Casimir bounds for Cu₇ as a pair of butterflies sharing a wing tip

All 7 sites are Cu²⁺ (s = 1/2). H = Σ J Sᵢ·Sⱼ over 10 bonds (model values, cm⁻¹):
J = 20 on 1–3, 1–4, 2–3, 2–4, 4–5, 4–6, 5–7, 6–7
J = 10 on 1–2, 5–6
Bound E₀, the lowest of its 128 energies, by splitting H into solvable pieces.

Bounds are rounded outwards (lower ones down, upper ones up). Gaps, the slack and its shares come from the printed numbers.

If H is a sum of pieces, E₀ is at least the sum of their lowest eigenvalues. S(A) sums the spins on the sites A, so S(A)² = Σ s(s+1) + 2Σ Sᵢ·Sⱼ. Two such spins of sizes a and b, coupled to c (written a ⊗ b → c), have S(A)·S(B) = [c(c+1) − a(a+1) − b(b+1)]/2. Images are under the 8 symmetries generated by (5 6), (1 2) and (1 5)(2 6)(3 7).

Minimizing each bond, E₀ ≥ −2×10×(1/2)×(1/2 + 1) − 8×20×(1/2)×(1/2 + 1) = −135. That would need S₄·S(1,2,5,6) = −4×0.75 = −3, below its minimum −1.5.

A star is a site with some of its neighbours. A linear program shares the couplings among stars:
  15 S₄·S(1,2,5,6) ≥ −15×(1/2)×(2 + 1) = −22.5
  5 S₁·S(2,3,4) ≥ −5×(1/2)×(3/2 + 1) = −6.25; likewise S₂·S(1,3,4), S₅·S(4,6,7) and S₆·S(4,5,7)
  15 S₃·S(1,2) ≥ −15×(1/2)×(1 + 1) = −15; likewise S₇·S(5,6)
Pairs in several pieces get their full J: 2×5 = 10 on 1–2; 15 + 5 = 20 on 1–3, 1–4 (and pairs equivalent by symmetry). So E₀ ≥ −22.5 − 4×6.25 − 2×15 = −77.5. No weights do better: ⟨Sᵢ·Sⱼ⟩ = −0.375 on 1–2, 1–4, 2–4, 4–5, 4–6, 5–6; −0.5 on 1–3, 2–3, 5–7, 6–7 obeys all such inequalities at this energy. But it makes S(1,2,3)² = 2.25 + 2×(−0.375 − 2×0.5) = −0.5, below its minimum 0.75.

Adding triangles:
  20 S₄·S(1,2,5,6) ≥ −20×(1/2)×(2 + 1) = −30
  5 S(1,2,3)² ≥ 5×(1/2)×(3/2) = 3.75; likewise S(5,6,7)²
  10 S₃·S(1,2) ≥ −10×(1/2)×(1 + 1) = −10; likewise S₇·S(5,6)
Pairs in several pieces get their full J: 2×10 = 20 on 1–3 (and pairs equivalent by symmetry). Subtract the squares' s(s+1) terms, 30×0.75 = 22.5. So E₀ ≥ −30 + 2×3.75 − 2×10 − 22.5 = −65. Bicliques such as S(1,2)·S(3,4) gain nothing.

Any state's mean energy bounds E₀ from above. A collinear state with 3, 4, 7 down frustrates 1–2, 5–6 and gives −8×5 + 2×2.5 = −35. In a coupled state Sᵢ acts as gᵢS(A) (projection theorem), with g = 1 at first. Joining A to B adds the energy K times the product S(A)·S(B), where K = Σ J gᵢgⱼ over the bonds between them:
  Align S(1,2) to 1: g = 1/2, inner bonds 10×0.25 = 2.5.
  Align S(5,6) to 1: g = 1/2, inner bonds 10×0.25 = 2.5.
  S(1,2) with S₃, 1 ⊗ 1/2 → 1/2: product (0.75 − 2 − 0.75)/2 = −1, K = 2×20×(1/2) = 20, energy −20; g scales by (2 − 1)/0.75 = 4/3 and −1/3.
  S(5,6) with S₇, 1 ⊗ 1/2 → 1/2: product (0.75 − 2 − 0.75)/2 = −1, K = 2×20×(1/2) = 20, energy −20; g scales by (2 − 1)/0.75 = 4/3 and −1/3.
  S(1,2,3) with S(5,6,7), 1/2 ⊗ 1/2 → 1: product (2 − 0.75 − 0.75)/2 = 0.25, K = 0, energy 0; g scales by 1/2 and 1/2.
  S(1,2,3,5,6,7) with S₄, 1 ⊗ 1/2 → 1/2: product (0.75 − 2 − 0.75)/2 = −1, K = 4×20×(1/3) = 80/3, energy −80/3.
So E₀ ≤ 2×2.5 − 2×20 − 80/3 = −185/3, with S = 1/2.

method | certified E₀ | relative gap to −62.630
10 bonds | ≥ −135.000 | 116%
+ 29 stars | ≥ −77.500 | 24%
+ 4 triangles | ≥ −65.000 | 3.8%
+ 2 bicliques | ≥ −65.000 | 3.8%
+ mixtures of S(A)², S(B)², S(A)·S(B) (<0.1 s) | ≥ −65.000 | 3.8%
SDP, ⟨O†O⟩ ≥ 0 for O linear in the spins (7 moments, <0.1 s) | ≥ −105.001 | 68%
SDP, O quadratic (30 moments, <0.1 s) | ≥ −62.651 | 0.034%
collinear | ≤ −35.000 | 44%
coupled | ≤ −61.666 | 1.5%
diagonalization (blocks ≤ 14, <0.1 s) | −62.631 to −62.630 | 0

Uncertified ⟨Sᵢ·Sⱼ⟩, averaged over images, in the ground state (coupled state in brackets): 0.250 (0.250) on 1–2, −0.492 (−0.500) on 1–3, −0.353 (−0.333) on 1–4. The last split's slack, −62.63 + 65 = 2.37, divides among its pieces by how far their means in that state (from unrounded correlations) exceed their minima:
piece | mean | minimum | share with images
20 S₄·S(1,2,5,6) | −28.27 | −30 | 73%
5 S(1,2,3)² | 3.91 | 3.75 | 14%
10 S₃·S(1,2) | −9.84 | −10 | 14%
Rounding makes the shares total 101%.

Diagonalization finds S = 1/2 for the ground state. It puts other total spins, led by 3/2, above −39.796, so at least 22.834 cm⁻¹ higher.